Two-mode Rabi model: bounds on ⟨a†a⟩

A doublet (σz = ±1, σ₊ = σ₋† = |↑⟩⟨↓|) couples to untruncated oscillators a and b. In units of a's quantum,
H = a†a + 1.5b†b + 0.1σz + 0.1(ab + a†b†)(σ₊ + σ₋).
Enclose ⟨a†a⟩ in the lowest of the states that H connects to |1,0,↓⟩ (one quantum in a, none in b).

Bounds are rounded outwards (lower ones down, upper ones up), and pivots are rounded down. Widths come from the printed numbers.

abσ₊ annihilates |1,0,↓⟩, and a†b†σ₊ and a†b†σ₋ alternately generate |1,0,↓⟩, |2,1,↑⟩, |3,2,↓⟩, |4,3,↑⟩, |5,4,↓⟩, …. In this chain d(n) = ⟨n|H|n⟩ and β(n) = ⟨n−1|H|n⟩², counting sites from 0.
|2j+1,2j,↓⟩: d(2j) = (2j+1) + 1.5(2j) − 0.1 = 5j + 0.9, β(2j) = 0.01(2j+1)(2j).
|2j+2,2j+1,↑⟩: d(2j+1) = (2j+2) + 1.5(2j+1) + 0.1 = 5j + 3.6, β(2j+1) = 0.01(2j+2)(2j+1).
Thus d = 0.9, 3.6, 5.9, 8.6, 10.9, 13.6, 15.9, 18.6, … and β = 0, 0.02, 0.06, 0.12, 0.2, 0.3, 0.42, 0.56, ….

The lowest state is a trial state for H + εa†a, whose lowest level therefore obeys E(ε) ≤ E(0) + ε⟨a†a⟩. So E(0) is needed from above, and E(±ε) from below. The state ψ = (20, −1) has Σψ² = 401 and Σdψ² = 360 + 3.6 = 363.6, and the links subtract 2(20√0.02) ≥ 5.656, so ⟨H⟩ ≤ (363.6 − 5.656)/401 ≤ 0.8927. Its own value of a†a, (400 + 2)/401 ≈ 1.00, is no bound.

For ε = 0.05, d(2j) = 5.1j + 0.95 and d(2j+1) = 5.1j + 3.7. For any weight q > 0, a link can lower the energy by at most qψ(n)² + (β/q)ψ(n−1)², by a completed square. So H ≥ diag R, with R(n) = d(n) − q(n) − β(n+1)/q(n+1) and q(0) = 0. The weights q(2j) = 1.25(2j+1) and q(2j+1) = 1.25(2j+2) give, for n ≥ 1,
R(2j) = 5.1j + 0.95 − 1.25(2j+1) − 0.008(2j+1) = 2.584j − 0.308,
R(2j+1) = 5.1j + 3.7 − 1.25(2j+2) − 0.008(2j+2) = 2.584j + 1.184.
Beyond site 3, R(n) ≥ R(4) = 4.86 ≥ x = 0.9426, so there the pivots of H − x, eliminated inwards by p(n) = d(n) − x − β(n+1)/p(n+1), are at least q(n). From q(4) = 6.25, rounding down:
p(3): 7.8574 − 0.2/6.25 → 7.8254
p(2): 5.1074 − 0.12/7.8254 → 5.092
p(1): 2.7574 − 0.06/5.092 → 2.7456
p(0): 0.0074 − 0.02/2.7456 → 0.0001
All are positive, so E(0.05) ≥ 0.9426.

For ε = −0.05, d(2j) = 4.9j + 0.85 and d(2j+1) = 4.9j + 3.5. The same q gives R(2j) = 2.384j − 0.408 and R(2j+1) = 2.384j + 0.984. Beyond site 3, R(n) ≥ R(4) = 4.36 ≥ x = 0.8423, and from q(4) = 6.25:
p(3): 7.5577 − 0.2/6.25 → 7.5257
p(2): 4.9077 − 0.12/7.5257 → 4.8917
p(1): 2.6577 − 0.06/4.8917 → 2.6454
p(0): 0.0077 − 0.02/2.6454 → 0.0001
So E(−0.05) ≥ 0.8423.

Hence ⟨a†a⟩ ≥ (0.9426 − 0.8927)/0.05 = 0.998 (which is trivial) and ⟨a†a⟩ ≤ (0.8927 − 0.8423)/0.05 = 1.008. With more digits in the energies, and ⟨a†a⟩ ≈ 1.00 as the scale:
last site kept | ε | lower | upper | width/⟨a†a⟩
1 | ±0.1 | 1.0022 | 1.0033 | 0.0011
1 | ±0.01 | 0.9983 | 1.0072 | 0.0089
1 | ±0.001 | 0.958 | 1.047 | 0.089
3 | ±0.1 | 1.00265 | 1.00287 | 2.2e-4
3 | ±0.01 | 1.002748 | 1.002769 | 2.1e-5
3 | ±0.001 | 1.0027570 | 1.0027601 | 3.1e-6
5 | ±0.1 | 1.00265 | 1.00287 | 2.2e-4
5 | ±0.01 | 1.002748 | 1.002769 | 2.1e-5
5 | ±0.001 | 1.0027574 | 1.0027597 | 2.3e-6

The curvature −E″(0) ≈ 0.0021 adds about 0.0021|ε| to the width at small ε, while errors in the energies are divided by |ε|. From the row with last site 5 and ε = ±0.001, 1.0027574 ≤ ⟨a†a⟩ ≤ 1.0027597.